Choosing moments to bound the energy of a 12-site piece of the triangular lattice in the Hubbard model

The sites, with one orbital each, lie on a triangular grid:

     1   2       3
       4   5   6   7
 8   9  10  11
          12

The 19 nearest-neighbour bonds are 1–2, 4–5–6–7, 8–9–10–11–12, 1–4, 2–4, 2–5, 3–6, 3–7, 4–9, 4–10, 5–10, 5–11, 6–11 and 10–12. The Hamiltonian is H = −t Σ hᵢⱼ + U Σ nᵢ↑nᵢ↓, where hᵢⱼ = Σσ (c†ᵢσ cⱼσ + h.c.) hops along a bond. Here t = 1 and U = 2, so energies are in units of t.

E₀ is the lowest energy of this finite lattice model with six electrons. Which of eight families of constraints raise a lower bound on it most?

Bounds are rounded outwards (lower ones down, upper ones up). Unless stated otherwise, gaps and percentages come from the printed numbers.

The one-electron levels are −3.825, −2.233, −1.643, −1.142, −0.155, 0.165, 0.807, 1, 1.428, 1.578, 1.825 and 2.195, so six free electrons close a shell below a gap of 0.501, at a total of −15.40. With the interaction, the best determinant found gives E₀ ≤ −13.7331, and a Lanczos vector of spin 0 over 48,400 determinants gives E₀ ≤ −14.0212. Their difference, 0.2881, serves as the correlation energy.

A ground state makes the matrix ⟨A†B⟩ positive semidefinite for A, B in any list of operators, and has ⟨A†(Σnᵢ − 6)⟩ = 0, so the least ⟨H⟩ under these conditions is a lower bound. The first list has 1, cᵢσ, nᵢ, nᵢ↑nᵢ↓, cᵢ↑cᵢ↓, the spins Sᵢ and their adjoints. Averaging over spin rotations and the symmetry (3↔7) leaves 413 unknown moments, and the bound is −15.4012, which up to rounding is no better than dropping the interaction. No state has the optimal moments found. They make site 6 empty, single and double with probabilities p₀ = 0.269, p₁ = 0.731 and p₂ = 0.000, for which Cauchy–Schwarz limits √(⟨h₃₆⟩² + ⟨h₅₆⟩² + ⟨h₆₇⟩² + ⟨h₆,₁₁⟩²) to √(8p₁)(√p₀ + √p₂) = 1.25, yet they have √(1.154² + 0.641² + 1.154² + 0.675²) = 1.88.

At site 2 the equations of motion are
  [c₂↑, H] = −c₁↑ − c₄↑ − c₅↑ + 2n₂↓c₂↑,
  [n₂↓c₂↑, H] = 2n₂↓c₂↑ − (n₂↓c₁↑ − S⁻₂c₁↓ + c†₁↓c₂↑c₂↓) − (n₂↓c₄↑ − S⁻₂c₄↓ + c†₄↓c₂↑c₂↓) − (n₂↓c₅↑ − S⁻₂c₅↓ + c†₅↓c₂↑c₂↓).
They suggest some of these eight candidates, each taken together with adjoints, spin-rotated images and i ↔ j:
- Hubbard operators: nᵢ↓cᵢ↑ on the 12 sites
- bond hops: c†ᵢσ cⱼσ′ on the 19 bonds
- spin-dressed electrons: Sᶻᵢcⱼ↑ + S⁻ᵢcⱼ↓ on the 19 bonds
- pair-dressed holes: c†ⱼ↓cᵢ↑cᵢ↓ on the 19 bonds
- spin-3/2 operators: S⁺ᵢcⱼ↓ on the 19 bonds
- spin twists: Sᵢ×Sⱼ on the 19 bonds
- two-site density matrices: ρ ⪰ 0 on the 19 bonds
- three-site density matrices: ρ ⪰ 0 on the 36 connected triples

Each round tries every candidate left. The table gives the share of the remaining gap that it closes, and the best is kept. A row ends when its family is kept, and too large means over 3500 moments. Nothing tried in round 6 reaches 2%, so we stop there. Figures for sets whose bounds aren't printed use unrounded values.

candidate | round 1 | round 2 | round 3 | round 4 | round 5 | round 6
Hubbard operators | 71%
bond hops | 62% | 31% | 16% | 5%
spin-dressed electrons | 0% | 71%
pair-dressed holes | 55% | 27% | too large | too large | too large | too large
spin-3/2 operators | 0% | 0% | 20% | 5% | 3%
spin twists | 0% | 0% | 0% | <0.1% | 2% | 1%
two-site density matrices | 24% | 10% | 22%
three-site density matrices | 66% | 52% | too large | too large | too large | too large

round | added | moments | largest block | seconds for the kept set | E₀ ≥ | gap/correlation energy
1 | Hubbard operators | 580 | 22 | 0.2 | −14.4212 | 139%
2 | spin-dressed electrons | 1706 | 57 | 2.3 | −14.1375 | 40%
3 | two-site density matrices | 1706 | 57 | 2.5 | −14.1122 | 32%
4 | bond hops | 2551 | 57 | 6.7 | −14.1075 | 30%
5 | spin-3/2 operators | 2915 | 57 | 10 | −14.1048 | 29%

The spin-dressed electrons work together with the Hubbard operators: they raise the bound by under 0.001 in round 1, but by 0.2837 in round 2. Once the Hubbard operators are in, the gain from three-site density matrices falls from 0.915 to 0.206. Leaving one family out of the final set multiplies its gap by 3.5 (Hubbard operators), 3.0 (spin-dressed electrons), 1.07 (two-site density matrices), 1.04 (bond hops) and 1.03 (spin-3/2 operators).

Here are some uncertified moments of the optima found, beside the symmetry-averaged trial state's. Spin correlations are left out where the energy needn't fix them yet.

moment | round 1 | round 2 | round 5 | trial state
⟨n₁⟩ | 0.443 | 0.489 | 0.496 | 0.522
⟨n₂⟩ | 0.552 | 0.579 | 0.586 | 0.609
⟨n₃⟩ | 0.509 | 0.502 | 0.501 | 0.499
⟨n₄⟩ | 0.602 | 0.627 | 0.632 | 0.640
⟨n₅⟩ | 0.470 | 0.467 | 0.467 | 0.454
⟨n₁↑n₁↓⟩ | 0.009 | 0.027 | 0.031 | 0.040
⟨n₂↑n₂↓⟩ | 0.016 | 0.045 | 0.050 | 0.061
⟨n₃↑n₃↓⟩ | 0.015 | 0.030 | 0.033 | 0.036
⟨n₄↑n₄↓⟩ | 0.051 | 0.071 | 0.072 | 0.077
⟨n₅↑n₅↓⟩ | 0.025 | 0.035 | 0.036 | 0.038
⟨h₁₂⟩ | 0.968 | 1.024 | 1.035 | 1.085
⟨h₁₄⟩ | 0.852 | 0.916 | 0.925 | 0.963
⟨h₂₄⟩ | 0.968 | 1.034 | 1.043 | 1.090
⟨h₂₅⟩ | 0.621 | 0.607 | 0.615 | 0.599
⟨h₃₆⟩ | 1.031 | 1.043 | 1.044 | 1.059
⟨S₁·S₂⟩ | – | −0.105 | −0.108 | −0.133
⟨S₁·S₄⟩ | – | −0.090 | −0.094 | −0.103
⟨S₂·S₄⟩ | – | −0.123 | −0.130 | −0.139
⟨S₂·S₅⟩ | – | −0.030 | −0.034 | −0.035

The mean occupations per one-electron orbital, each rounded on its own, are:

level | round 1 | round 2 | round 5 | trial state
−3.825 | 1.984 | 1.988 | 1.986 | 1.984
−2.233 | 1.880 | 1.954 | 1.955 | 1.959
−1.643 | 1.498 | 1.734 | 1.784 | 1.926
−1.142 | 0.622 | 0.251 | 0.202 | 0.054
−0.155 | 0.007 | 0.016 | 0.018 | 0.015
0.165 | 0.002 | 0.012 | 0.012 | 0.013
0.807 | 0.002 | 0.012 | 0.011 | 0.012
1.000 | 0.000 | 0.008 | 0.008 | 0.009
1.428 | 0.001 | 0.007 | 0.007 | 0.007
1.578 | 0.003 | 0.008 | 0.007 | 0.008
1.825 | 0.001 | 0.007 | 0.006 | 0.008
2.195 | 0.001 | 0.004 | 0.004 | 0.006

With the multipliers checked in interval arithmetic, the families kept give −14.1048 ≤ E₀ ≤ −14.0212. For other values of U, here is the bracket with the first list and Hubbard operators, and the share of it that one more family closes. Families that would need 1800 moments or more in the original model are left out.

U | −8 | −2 | 1 | 4 | 8 | 16
E₀ ≤ | −28.968 | −17.501 | −14.635 | −13.136 | −12.162 | −11.362
E₀ ≥ | −29.995 | −17.837 | −14.765 | −14.061 | −13.771 | −13.569
bond hops | 2% | 16% | 23% | 34% | 35% | 36%
spin-dressed electrons | 15% | 51% | 74% | 67% | 67% | 67%
pair-dressed holes | 19% | 20% | 31% | 23% | 17% | 12%
spin-3/2 operators | 0% | 0% | 0% | 0% | 0% | 0%
spin twists | 0% | 0% | 0% | 0% | 0% | 0%
two-site density matrices | 8% | 11% | 9% | 12% | 15% | 14%